Free fermions in disguise: an open chain of six spins with multi-spin terms

Each site has a spin ½ with Pauli matrices X, Y, Z, and a string is a product of these. Enclose the lowest eigenvalue E₀ of
  (a) H = −X₁ − 3Z₁X₂ − 3Z₁Z₂X₃ − Z₃X₄ − 2Z₃Z₄X₅ − Z₄Z₅X₆
  (b) H = −X₁ − 2Z₁X₂ − Z₁Z₂X₃ − Z₃X₄ − 2Z₃Z₄X₅ − Z₄Z₅X₆
  (c) H = −X₁ − Z₁X₂ − Z₁Z₂X₃ − Z₃X₄ − Z₃Z₄X₅ − Z₄Z₅X₆
  (d) H = −X₁ − Z₁X₂ − Z₁Z₂X₃ − 2Z₃X₄ − 2Z₃Z₄X₅ − 2Z₄Z₅X₆

Bounds, including intermediate ones, are rounded outwards (lower ones down, upper ones up). Percentages come from the rounded numbers as printed.

(a) A sum Σ aP of mutually anticommuting strings squares to Σ a², so it is at least −√(Σ a²). Splitting the terms into such groups,
  −X₁ − 3Z₁X₂ − 3Z₁Z₂X₃ ≥ −√(1 + 9 + 9) = −√19
  −Z₃X₄ − 2Z₃Z₄X₅ − Z₄Z₅X₆ ≥ −√(1 + 4 + 1) = −√6
and E₀ ≥ −√6 − √19 ≥ −6.8084.

Among earlier terms, the j-th anticommutes with just those from number k on, where k = 1, 1, 3, 3, 4 for j = 2 to 6. As k never falls, the anticommutation graph is a unit interval graph, with no claw and no chordless cycle beyond triangles. By the theorem of Fendley and of Elman, Chapman and Flammia, the levels are then all the sums Σ ±ε, where the 1/ε² are the roots of Q(u), the sum over commuting subsets of terms of Π(−u·coefficient²). Let Qⱼ be Q for the first j terms. A subset either omits the j-th term or omits its neighbours. From Q₀ = 1,
  Q₁ = Q₀ − uQ₀ = 1 − u
  Q₂ = Q₁ − 9uQ₀ = 1 − 10u
  Q₃ = Q₂ − 9uQ₀ = 1 − 19u
  Q₄ = Q₃ − uQ₂ = 1 − 20u + 10u²
  Q₅ = Q₄ − 4uQ₂ = 1 − 24u + 50u²
  Q₆ = Q₅ − uQ₃ = 1 − 25u + 69u²
So x = ε² is a root of x² − 25x + 69:
  ε² = 25/2 − √349/2, so 1.777 < ε < 1.778
  ε² = 25/2 + √349/2, so 4.673 < ε < 4.674

Hence E₀ ≥ −1.778 − 4.674 = −6.452 and E₀ ≤ −6.450, with a gap of at least 3.554 to the next distinct level. Numerically (uncertified) E₀ ≈ −6.4508, so the first bound was 5.5% too low.

(b) Grouping the terms,
  −X₁ − 2Z₁X₂ − Z₁Z₂X₃ ≥ −√(1 + 4 + 1) = −√6
  −Z₃X₄ − 2Z₃Z₄X₅ − Z₄Z₅X₆ ≥ −√(1 + 4 + 1) = −√6
and E₀ ≥ −2√6 ≥ −4.8990.

From Q₀ = 1,
  Q₁ = Q₀ − uQ₀ = 1 − u
  Q₂ = Q₁ − 4uQ₀ = 1 − 5u
  Q₃ = Q₂ − uQ₀ = 1 − 6u
  Q₄ = Q₃ − uQ₂ = 1 − 7u + 5u²
  Q₅ = Q₄ − 4uQ₂ = 1 − 11u + 25u²
  Q₆ = Q₅ − uQ₃ = 1 − 12u + 31u²
So x = ε² is a root of x² − 12x + 31:
  ε² = 6 − √5, so 1.94 < ε < 1.941
  ε² = 6 + √5, so 2.869 < ε < 2.87

Hence E₀ ≥ −1.941 − 2.87 = −4.811 and E₀ ≤ −4.809, with a gap of at least 3.88 to the next distinct level. Numerically E₀ ≈ −4.8099, so the first bound was 1.9% too low.

(c) Grouping the terms,
  −X₁ − Z₁X₂ − Z₁Z₂X₃ ≥ −√(1 + 1 + 1) = −√3
  −Z₃X₄ − Z₃Z₄X₅ − Z₄Z₅X₆ ≥ −√(1 + 1 + 1) = −√3
and E₀ ≥ −2√3 ≥ −3.4642.

From Q₀ = 1,
  Q₁ = Q₀ − uQ₀ = 1 − u
  Q₂ = Q₁ − uQ₀ = 1 − 2u
  Q₃ = Q₂ − uQ₀ = 1 − 3u
  Q₄ = Q₃ − uQ₂ = 1 − 4u + 2u²
  Q₅ = Q₄ − uQ₂ = 1 − 5u + 4u²
  Q₆ = Q₅ − uQ₃ = 1 − 6u + 7u²
So x = ε² is a root of x² − 6x + 7:
  ε² = 3 − √2, so 1.259 < ε < 1.26
  ε² = 3 + √2, so 2.101 < ε < 2.102

Hence E₀ ≥ −1.26 − 2.102 = −3.362 and E₀ ≤ −3.360, with a gap of at least 2.518 to the next distinct level. Numerically E₀ ≈ −3.3603, so the first bound was 3.1% too low.

(d) Grouping the terms,
  −X₁ − Z₁X₂ − Z₁Z₂X₃ ≥ −√(1 + 1 + 1) = −√3
  −2Z₃X₄ − 2Z₃Z₄X₅ − 2Z₄Z₅X₆ ≥ −√(4 + 4 + 4) = −2√3
and E₀ ≥ −3√3 ≥ −5.1962.

From Q₀ = 1,
  Q₁ = Q₀ − uQ₀ = 1 − u
  Q₂ = Q₁ − uQ₀ = 1 − 2u
  Q₃ = Q₂ − uQ₀ = 1 − 3u
  Q₄ = Q₃ − 4uQ₂ = 1 − 7u + 8u²
  Q₅ = Q₄ − 4uQ₂ = 1 − 11u + 16u²
  Q₆ = Q₅ − 4uQ₃ = 1 − 15u + 28u²
So x = ε² is a root of x² − 15x + 28:
  ε² = 15/2 − √113/2, so 1.478 < ε < 1.479
  ε² = 15/2 + √113/2, so 3.579 < ε < 3.58

Hence E₀ ≥ −1.479 − 3.58 = −5.059 and E₀ ≤ −5.057, with a gap of at least 2.956 to the next distinct level. Numerically E₀ ≈ −5.0580, so the first bound was 2.7% too low.